Ground-state bootstrap of a double well coupled to two harmonic modes

On the whole of ℝ³, with ħ = 1, H = ½(p_x² + p_y² + p_z²) + V and
  V = 0.25(x² − 1)² + 3y² + x²y² + 3(z − x/2)².
Bound the ground energy E₀ on both sides.

Bounds, including derived ones, are rounded outwards (lower ones down, upper ones up). Widths, growth factors and percentages come from the printed numbers, and keep two significant digits.

Expanded, V = 0.25x⁴ + x²y² + 0.25x² − 3xz + 3y² + 3z² + 0.25. The ground state is invariant under y → −y and (x, z) → (−x, −z). The partial derivatives of V are
  V_x = x³ + 2xy² + 0.5x − 3z
  V_y = 2x²y + 6y
  V_z = −3x + 6z
Stationarity, ⟨[H, O]⟩ = 0, gives
  O = xp_x: ⟨p_x²⟩ = ⟨x⁴⟩ + 2⟨x²y²⟩ + 0.5⟨x²⟩ − 3⟨xz⟩
  O = yp_y: ⟨p_y²⟩ = 2⟨x²y²⟩ + 6⟨y²⟩
  O = zp_z: ⟨p_z²⟩ = −3⟨xz⟩ + 6⟨z²⟩
  O = xp_z − zp_x: −⟨x³z⟩ − 2⟨xy²z⟩ − 3⟨x²⟩ + 5.5⟨xz⟩ + 3⟨z²⟩ = 0
So E₀ = ⟨ε⟩, with ε = 0.75x⁴ + 3x²y² + 0.5x² − 6xz + 6y² + 6z² + 0.25.

Every state has ⟨O†O⟩ ≥ 0, and the ground state also has ⟨O†[H, O]⟩ ≥ 0, as O cannot lower its energy. For O = ∂_x + W, with a polynomial W, these are ⟨P⟩ ≥ 0 and ⟨N⟩ ≥ 0, where
  P = xV_x + W² − W_x, N = ½V_xx − 2WV_x + 0.5|∇W|², and likewise in the other variables.

From below:
  O = ∂_x + 0.8x − z: P₁ = x⁴ + 2x²y² + 1.14x² − 4.6xz + z² − 0.8
  O = ∂_y + 2.4y: P₂ = 2x²y² + 11.76y² − 2.4
  O = ∂_z − x + 2.2z: P₃ = x² − 7.4xz + 10.84z² − 2.2
  ε − 0.5P₁ − 0.5P₂ − 0.5P₃ = 0.25x⁴ + x²y² − 0.57x² + 0.12y² + 0.08z² + 2.95
This equals 2.61 + 0.08z² + 0.12y² + x²y² + vᵀGv, where the positive pivots of G's Gaussian elimination show that it is a sum of squares:
  v = (x², 1), G = [0.25, −0.285; −0.285, 0.34], pivots ≈ 0.25, 0.015
Hence E₀ ≥ 2.61.

Give weight 1 to x and y and weight 2 to z and each momentum. Both conditions, for all O up to a total weight, and stationarity, for products of two such O, form a semidefinite program in the moments. Its least and greatest ⟨H⟩ bound E₀, and its duals are checked exactly. The width between the bounds is relative to the zero-point energy, E₀ − min V ≈ 3.07.

constraints | free moments | lower | upper | width | seconds
⟨V⟩ with position moments only | 7 | 0 | none | — | 0.05
weight 2, without ⟨O†[H, O]⟩ ≥ 0 | 7 | 2.68 | none | — | 0.08
weight 2 (10 operators) | 7 | 2.68 | 3.47 | 0.26 | 0.1
weight 3 (22 operators) | 21 | 3.0661 | 3.118 | 0.017 | 0.2
weight 4 (49 operators) | 39 | 3.070988 | 3.07116 | 5.6×10⁻⁵ | 0.6
weight 5 (91 operators) | 84 | 3.07101111 | 3.07101177 | 2.1×10⁻⁷ | 3

Trial states give E₀ ≤ 3.302 (Hartree product) and E₀ ≤ 3.07101139 (24 oscillator states a variable). The bootstrap's upper bound passes the first at weight 3.

With constraints left out at weight 4, each bound's distance from the opposite end of the best interval, [3.07101111, 3.07101139], grows by the factor in brackets:

restriction | lower | upper
no O above weight 2 mixes variables | 3.060 (×470) | 3.119 (×320)
no O above weight 2 mixes three variables | 3.070986 (×1.1) | 3.07119 (×1.2)
⟨O†O⟩ only to weight 3 | 3.07076 (×11) | 3.0739 (×19)
no O of weight 4 acts on y | 3.07084 (×7.3) | 3.0732 (×15)
no O of weight 4 acts on z | 3.07065 (×15) | 3.0729 (×13)

The same constraints bound other means. The further columns are uncertified.

mean of | certified at weight 4 | a loose optimum at weight 2, without ⟨O†[H, O]⟩ ≥ 0 | Hartree product state
x² | [0.55117, 0.55198] | 1.16 | 0.36
y² | [0.18904, 0.18908] | 0.20 | 0.19
z² | [0.29396, 0.29417] | 0.44 | 0.20
x²y² | [0.09649, 0.09667] | 0 within 10⁻⁴ | 0.070
y²z² | [0.05433, 0.05438] | not fixed | 0.039
xz | [0.20500, 0.20540] | 0.50 | 0 within 10⁻⁴
x⁴ | [0.78365, 0.78432] | 1.34 | 0.37
p_x² | [0.63720, 0.63745] | 0.42 | 0.69

The covariance of x² and y² is in [−0.00788, −0.00752], so they are anticorrelated. The variance of x is at least 0.551, so the dipole sum rule makes its polarizability at least 4 × 0.551² ≥ 1.214. A Gaussian with variances 0.36, 0.19 and 0.2 gives E₀ ≤ 3.306, above the best upper bound by 7.7% of the zero-point energy.